Weighted clusters for the spin-1/2 J–Q model on a partly bond-decorated rutile net, J = (1, 0.5, 0.8), Q = 1

Spins 1/2 sit on the infinite rutile net with an extra site on each bond of one kind. Its 3D cell has ten sites (A1, A2, B1 to B4, C1 to C4), and C2(−1,1,0) is C2 shifted by (−1,1,0) cells. Each cell's 16 bonds form three symmetry classes:
class 1, J₁ = 1: A1–C3, A1–C4, A2–C1, A2–C2 (making three-site paths)
class 2, J₂ = 0.5: B1–C1, B2–C2(−1,1,0), B3–C4(1,0,0), B4–C3(0,−1,0) (making dimers)
class 3, J₃ = 0.8: A1–B1, A1–B1(0,0,−1), A1–B2, A1–B2(0,0,−1), A2–B3, A2–B3(0,0,1), A2–B4, A2–B4(0,0,1) (original bonds, making one-dimensional strands)
H = Σ J Sᵢ·Sⱼ − Q Σ R counts each bond once, with Q = 1 and ħ = 1. Each cell has a term R on the rings A1–B1–A1(0,0,1)–B2 and A2–B3(0,0,1)–A2(0,0,1)–B4(0,0,1). On a ring 1–2–3–4, R = Π₁₂Π₃₄ + Π₁₄Π₂₃, with the singlet projector Πᵢⱼ = 1/4 − Sᵢ·Sⱼ. Bound the ground-state energy per site, e.

Bounds are rounded outwards (lower ones down, upper ones up). Gaps and percentages come from the printed numbers.

Let c₁, c₂, c₃ be the means of ⟨S·S⟩ over each class and r that of ⟨R⟩ over the rings. Then e = 0.4 c₁ + 0.2 c₂ + 0.64 c₃ − 0.2 r. One bond has S·S = −3/4, 1/4 at total spin 0, 1, with levels −0.75, 0.25 in class 1; −0.375, 0.125 in class 2; −0.6, 0.2 in class 3. R lies between 0 and 3/2. Term by term, e ≥ −(2/5) × 0.75 − (2/5) × 0.375 − (4/5) × 0.6 − (1/5) × 1.5 = −1.2300.

Any state bounds e from above. These repeat a unit along the given cell vectors, perhaps with commuting or disjoint gates on top, so that interval arithmetic can evaluate them on the infinite lattice.
optimized unit | repeated by | e ≤
ten unentangled spins | (1,0,0) (0,1,0) (0,0,1) | −0.41 + 10⁻⁶
two 10-site clusters | (1,0,0) (0,1,0) (0,0,2) | −0.5115
two 10-site clusters joined by two 4-site and four 2-site gates | (1,0,0) (0,1,1) (0,1,−1) | −0.5427

For Anderson's cluster bound, spread one cell's total couplings, 4 for c₁, 2 for c₂, 6.4 for c₃ and −2 for r, over the matching terms in a cluster, to make an operator W. Averaged over its symmetry copies, ⟨W⟩ = 10e in the ground state, so e ≥ λ/10 for its lowest eigenvalue λ. The weights can be tuned, and other terms added with weights that cancel over equivalent places, since neither changes that average. These are five of 38 clusters tried with tuned weights, each the best trade-off of bound and simplicity in its size range, except III, picked as a weaker contrast:
I, a class-3 bond with six of its seven neighbours: A1, B1, B2, A1(0,0,1), C1, B1(0,0,−1), C3, C4
II, a class-3 bond with its seven neighbours and one further site: A1, B1, B2, A1(0,0,1), C1, B1(0,0,−1), B2(0,0,−1), C3, C4, C2(−1,1,0)
III, a class-3 square with six of its ten neighbours: A1, B1, A1(0,0,1), B2, C1, C2(−1,1,0), C3, C4, C3(0,0,1), C4(0,0,1)
IV, A1 with its six neighbours and six further sites: A1, C3, C4, B1, B2, B1(0,0,−1), B2(0,0,−1), A1(0,0,1), A1(0,0,−1), C1, C1(0,0,−1), C2(−1,1,0), C2(−1,1,−1)
V, A1 with its six neighbours and nine further sites: A1, C3, C4, B3(−1,0,0), B1, B2, B1(0,0,−1), B2(0,0,−1), A1(0,0,1), A1(0,0,−1), C1, C1(0,0,−1), C2(−1,1,0), C2(−1,1,−1), C4(0,0,1), C4(0,0,−1)

The table has certified lower bounds on e, with the number of free weights in brackets. The gap is from a row's best bound to the best trial state's energy, relative to 0.5177, that state's depth below the infinite-temperature energy −0.025.
cluster | sites | bonds by class | equal weights | tuned weights | added pair terms | added four-site terms | gap | seconds
I | 8 | 2+1+5 | −0.6838 | −0.6293 (4) | −0.6225 (7) | −0.6197 (26) | 15% | 0.3
II | 10 | 2+2+6 | −0.6454 | −0.5916 (2) | −0.5823 (5) | −0.5799 (27) | 7.2% | 0.8
III | 10 | 4+2+4 | −0.6825 | none free | none free | none free | 27% | 0.2
IV | 13 | 2+4+8 | −0.6405 | −0.5764 (1) | −0.5762 (2) | −0.5759 (10) | 6.4% | 1
V | 16 | 4+5+8 | −0.6351 | −0.5727 (4) | −0.5679 (13) | not run | 4.9% | 24
On V, tuned weights close 68% of the gap from −0.6351 and added pair terms 5.2%. The 8 sites of I beat the 10 of III by 0.0628.

Number the sites of IV from 1 to 13. Each row's terms share its weight evenly.
for | terms | equal weight | mean in a ground state of that W | tuned weight
c₁ | 1–2, 1–3 | 4 | −0.360 | 4
c₂ | 4–10, 5–12, 6–11, 7–13 | 2 | −0.351 | 2
c₃ | 1–4, 1–5, 1–6, 1–7 | 3.2 | −0.275 | 8.2
c₃ | 4–8, 5–8, 6–9, 7–9 | 3.2 | −0.481 | −1.8
r | 1–4–8–5, 9–6–1–7 | −2 | 0.921 | −2
Equal weights let c₃ be −0.481 on 4–8 but −0.275 on the equivalent 1–4. Tuning gives these two terms the weights −0.45 and 2.1, and both means become −0.329 in a mixture of the tuned W's lowest states. For total Sᶻ = 1/2, 3/2, 5/2, 7/2, 9/2, W's lowest levels are −5.7632, −5.6537, −5.4311, −5.0711, −4.5941, and no other sector goes below the least of them. With these rounded weights, interval Cholesky factorization proves W ≥ −5.7632, so e ≥ −0.5764.

The best lower bound is the table's entry for V with added pair terms, whose certificate isn't printed. So −0.5679 ≤ e ≤ −0.5427, which is 0.1327 to 0.1579 below the unentangled state's −0.41. Diagonalizing 20 sites with periods (1,0,0) (0,1,0) (0,0,2) gives an uncertified −0.5668.
uncertified mean | optimum of cluster V | best trial state | difference × coefficient in e
c₁ | −0.2891 | −0.2825 | 0.0026
c₂ | −0.4290 | −0.2768 | 0.0304
c₃ | −0.3281 | −0.3356 | −0.0048
r | 0.7817 | 0.7980 | −0.0033
The last column adds up to 0.0249, which differs from cluster V's gap of 0.0252 owing to rounding.

Retuning cluster IV, without added terms, at other values of Q gives these bounds, beside its uncertified means:
Q | e ≥ | c₁ | c₂ | c₃ | r
0.25 | −0.4703 | −0.37 | −0.54 | −0.29 | 0.62
0.5 | −0.5029 | −0.34 | −0.51 | −0.31 | 0.69
0.75 | −0.5385 | −0.32 | −0.48 | −0.32 | 0.74
1.25 | −0.6159 | −0.28 | −0.44 | −0.34 | 0.80
1.5 | −0.6566 | −0.26 | −0.43 | −0.34 | 0.83
2 | −0.7409 | −0.24 | −0.41 | −0.35 | 0.86
Used as a trial state at another Q, the original ground state has energy e + (−0.2 r)(Q − 1), which can't be below that row's bound. Since e ≤ −0.5427, Q = 2 gives r ≤ (−0.7409 + 0.5427)/(−0.2) ≤ 0.991 and Q = 0.25 gives r ≥ (−0.4703 + 0.5427)/0.15 ≥ 0.482.